The best order of 5 unequal parallel dipoles in a quartic well

5 classical particles move on the x axis: 3 of kind A (moment q = 3, trap energy 0.75x⁴), 1 of kind B (moment q = 4, trap energy x⁴) and 1 of kind C (moment q = 6, trap energy 1.5x⁴). A pair at distance r adds qq′/r³. Find the order in the ground state, and enclose its energy E₀.

Bounds, including the cost of other orders, are rounded outwards (lower ones down, upper ones up), and the closest rival's energy down and its slack up. Percentages come from the printed bounds.

In a fixed order each pair energy is convex in x′ − x, so it lies above its tangent at trial positions, a constant force 3qq′/r⁴. The particles then decouple. With G the net force on one from the others, minimizing qx⁴/4 − Gx gives E ≥ E_trial − Σ [qx⁴/4 − Gx + ¾(G⁴/q)^(1/3)] for that whole order. Take ABACA at −2.193, −1.143, −0.113, 1.023, 2.182. For each later particle, a row gives the distance, the pair energy and the force on that particle.
A₁ | 1.05, 10.3661, 29.617 | 2.08, 1.0001, 1.442 | 3.216, 0.5412, 0.505 | 4.375, 0.1075, 0.074
B₂ | 1.03, 10.9817, 31.986 | 2.166, 2.3618, 3.271 | 3.325, 0.3264, 0.295
A₃ | 1.136, 12.2783, 32.425 | 2.295, 0.7446, 0.973
C₄ | 1.159, 11.5617, 29.927
particle | G | qx³ | slack
A₁ | −31.638 | −31.64 | 4.9×10⁻⁸
B₂ | −5.935 | −5.973 | 4.6×10⁻⁵
A₃ | 0.03 | −0.004 | 0.0084
C₄ | 6.274 | 6.424 | 0.00060
A₅ | 31.269 | 31.166 | 0.00012
The rows' pair energies sum to 12.0149 + 13.6699 + 13.0229 + 11.5617, and the trap adds 37.6976. The minimum for ABACA is therefore in [87.9578, 87.9670].

trial for ABACA | lower | upper | gap/E₀
equal spacing 1.1 from −2.2, matched to the equilibrium | 72 | 89 | 19%
equilibrium rounded to 0.1 | 83.1 | 88.4 | 6.0%
equilibrium rounded to 0.01 | 87.72 | 87.97 | 0.28%
equilibrium rounded to 0.001 | 87.9578 | 87.9670 | 0.010%

The closest rival, AABCA, taken at −2.201, −1.22, −0.193, 1.019, 2.181, has the unbalanced forces 0.044, −0.111, 0.103, 0.051, −0.096, so it can't go below its energy less its slack, 88.273 − 0.032 = 88.241. Certifying all 10 orders (up to reflection) at their equilibria, in interval arithmetic, took 0.02 s.
rank | order | spacings | E, at least
1 | ABACA | 1.05, 1.03, 1.14, 1.16 | 87.9668
2 | AABCA | 0.98, 1.03, 1.21, 1.16 | 88.273
3 | AACBA | 0.98, 1.13, 1.21, 1.05 | 88.452
4 | ACAAB | 1.15, 1.13, 0.96, 1.03 | 89.55
5 | AACAB | 0.98, 1.13, 1.13, 1.04 | 89.78
6 | AAACB | 0.97, 0.95, 1.13, 1.21 | 89.78
7 | ABAAC | 1.03, 1.01, 0.95, 1.11 | 91.63
8 | AABAC | 0.97, 1.01, 1.01, 1.12 | 91.67
9 | AAABC | 0.97, 0.94, 1.01, 1.19 | 91.90
10 | BAAAC | 1.01, 0.94, 0.94, 1.11 | 93.42
The first equilibrium's energy is at most 87.9669. So 87.9668 ≤ E₀ ≤ 87.9669, and the ground state is ABACA. Any inequivalent order costs at least 0.30 more, about 0.34% of E₀.